Bounds on the magnetization curve of the mixed-spin (3/2, 1) Heisenberg antiferromagnet on the two-sublattice simple cubic lattice

Spins 3/2 (A sites) and 1 (B sites) sit on the infinite simple cubic lattice. Its 3D cell has two sites (A, B), and B(0,1,0) is B shifted by (0,1,0) cells. Each cell's six bonds are equivalent, with J = 1: A–B, A–B(0,1,0), A–B(0,0,−1), A–B(−1,1,0), A–B(−1,0,−1), A–B(−1,1,−1).
H = Σ J Sᵢ·Sⱼ − h Σ Sᶻᵢ counts each bond once, with ħ = 1. Bound the ground-state energy per site e at every h ≥ 0, and the field h* at which all spins become polarized.

Decimal bounds and ranges are rounded outwards (lower ends down, upper ends up). Gaps come from the rounded bounds.

Let c be the mean of ⟨S·S⟩ over the bonds, and m that of ⟨Sᶻ⟩, which by site letter is m = (1/2)m(A) + (1/2)m(B). Then e = 3c − hm. A piece with total spin T has Tᶻ ≤ T, so any rising line under its levels, plotted against T, is an operator inequality in Tᶻ. Averaged over the piece's symmetry copies, it holds for these means in any state. S₁, S₂, … are a piece's spins as listed, and a sum of spins shares its letter with its quantum number.

The bond B–A has levels −5/2, −1, 3/2 at T = 1/2, 3/2, 5/2, so c ≥ max[−5/2, (3/2)m(A) + (3/2)m(B) − 13/4, (5/2)m(A) + (5/2)m(B) − 19/4].
(a) On the square {B(0,1,0), B(0,0,−1), A, A(1,0,0)} (opposite corners first), K = S₁+S₂, L = S₃+S₄ and T = K+L give K·L = (1/2)T(T+1) − (1/2)L(L+1) − (1/2)K(K+1). Its lowest level for each T is −6, −8, −6, −3, 1, 6 at T = 0, 1, 2, 3, 4, 5, and Tᶻ averages to 2m(A) + 2m(B). So
  4c ≥ max[−8, 4m(A) + 4m(B) − 10, 6m(A) + 6m(B) − 12, 8m(A) + 8m(B) − 15, 10m(A) + 10m(B) − 19].
(b) On the six-arm star {B, A, A(0,−1,0), A(0,0,1), A(1,−1,0), A(1,0,1), A(1,−1,1)}, K = S₂+…+S₇ and T = S₁+K give S₁·K = (1/2)T(T+1) − (1/2)K(K+1) − 1. Its lowest level for each T is −2, −3, −4, −5, −6, −7, −8, −9, −10, −1, 9 at T = 0, 1, 2, 3, 4, 5, 6, 7, 8, 9, 10, and Tᶻ averages to 6m(A) + m(B). So
  6c ≥ max[−10, 54m(A) + 9m(B) − 82, 60m(A) + 10m(B) − 91].

Minimizing e under these, with c ≤ 3/2, |m(A)| ≤ 3/2 and |m(B)| ≤ 1, gives a broken line:
h | optimal c | optimal m(A), m(B) | e ≥
0 to 6 | −5/3 | −1/6, 1 | −5 − (5/12)h
6 to 9 | −3/2 | 0, 1 | −9/2 − (1/2)h
9 to 12 | −3/4 | 1/2, 1 | −9/4 − (3/4)h
12 to 15 | 1/4 | 1, 1 | 3/4 − h
above 15 | 3/2 | 3/2, 1 | 9/2 − (5/4)h
As e is concave in h, and its slope is at least −5/4, only the corners need proof, each by a positive combination of the inequalities:
  h = 0: e = 3c ≥ −5
  h = 6: e = 3(c − m(A) − m(B)) ≥ −15/2
  h = 9: e = (3/2)(2c − 3m(A) − 3m(B)) ≥ −9
  h = 12: e = 3(c − 2m(A) − 2m(B)) ≥ −45/4
  h = 15: e = (3/2)(2c − 5m(A) − 5m(B)) ≥ −57/4

Trial states give upper bounds. In the cone state the spins have azimuth 0° at A, 180° at B in every cell, and one polar angle θ. So e ≤ −(9/2) sin²θ + (9/2) cos²θ − (5/4)h cos θ, which is least at cos θ = (5/72)h, up to 1.
State 1 has A down and the rest up: c = −3/2 and m = −1/4, so e ≤ −9/2 + (1/4)h.
State 2 has B down and the rest up: c = −3/2 and m = 1/4, so e ≤ −9/2 − (1/4)h.
State 3 has all spins up: c = 3/2 and m = 5/4, so e ≤ 9/2 − (5/4)h.

The pieces are added one at a time below. Gaps are relative to 4.500, the size of the trial energy at h = 0. The last column is what the inequalities allow once e is at most the trial energy, before that is rounded.
h | e ≥ from bonds | with (a) | with (b) | e ≤ | gap | m over its saturated value
0 | −7.500 | −6.000 | −5.000 | −4.500 (state 1) | 11% | ≤ 0.40
2.5 | −8.125 | −6.625 | −6.042 | −5.125 (state 2) | 20% | 0.04 to 0.48
5 | −8.750 | −7.250 | −7.084 | −5.750 (state 2) | 30% | 0.12 to 0.63
7.5 | −9.375 | −8.250 | −8.250 | −6.941 (cone) | 29% | 0.20 to 0.77
10 | −10.500 | −9.750 | −9.750 | −8.840 (cone) | 20% | 0.30 to 0.87
12.5 | −12.375 | −11.750 | −11.750 | −11.281 (cone) | 10% | 0.52 to 0.95

Above h = 15 the lower bound equals the polarized state's energy, so h* ≤ 15. The cone is lower than that state up to h = 72/5. Small tilts εu, with u = −2, 3 on A, B, do better. As Σ(uᵢ − uⱼ)² is 150, they change a cell's energy by ε²/2 times hΣSᵢuᵢ² − ΣJSᵢSⱼ(uᵢ − uⱼ)² = 15h − 225, which is negative for h < 15. So h* = 15 exactly.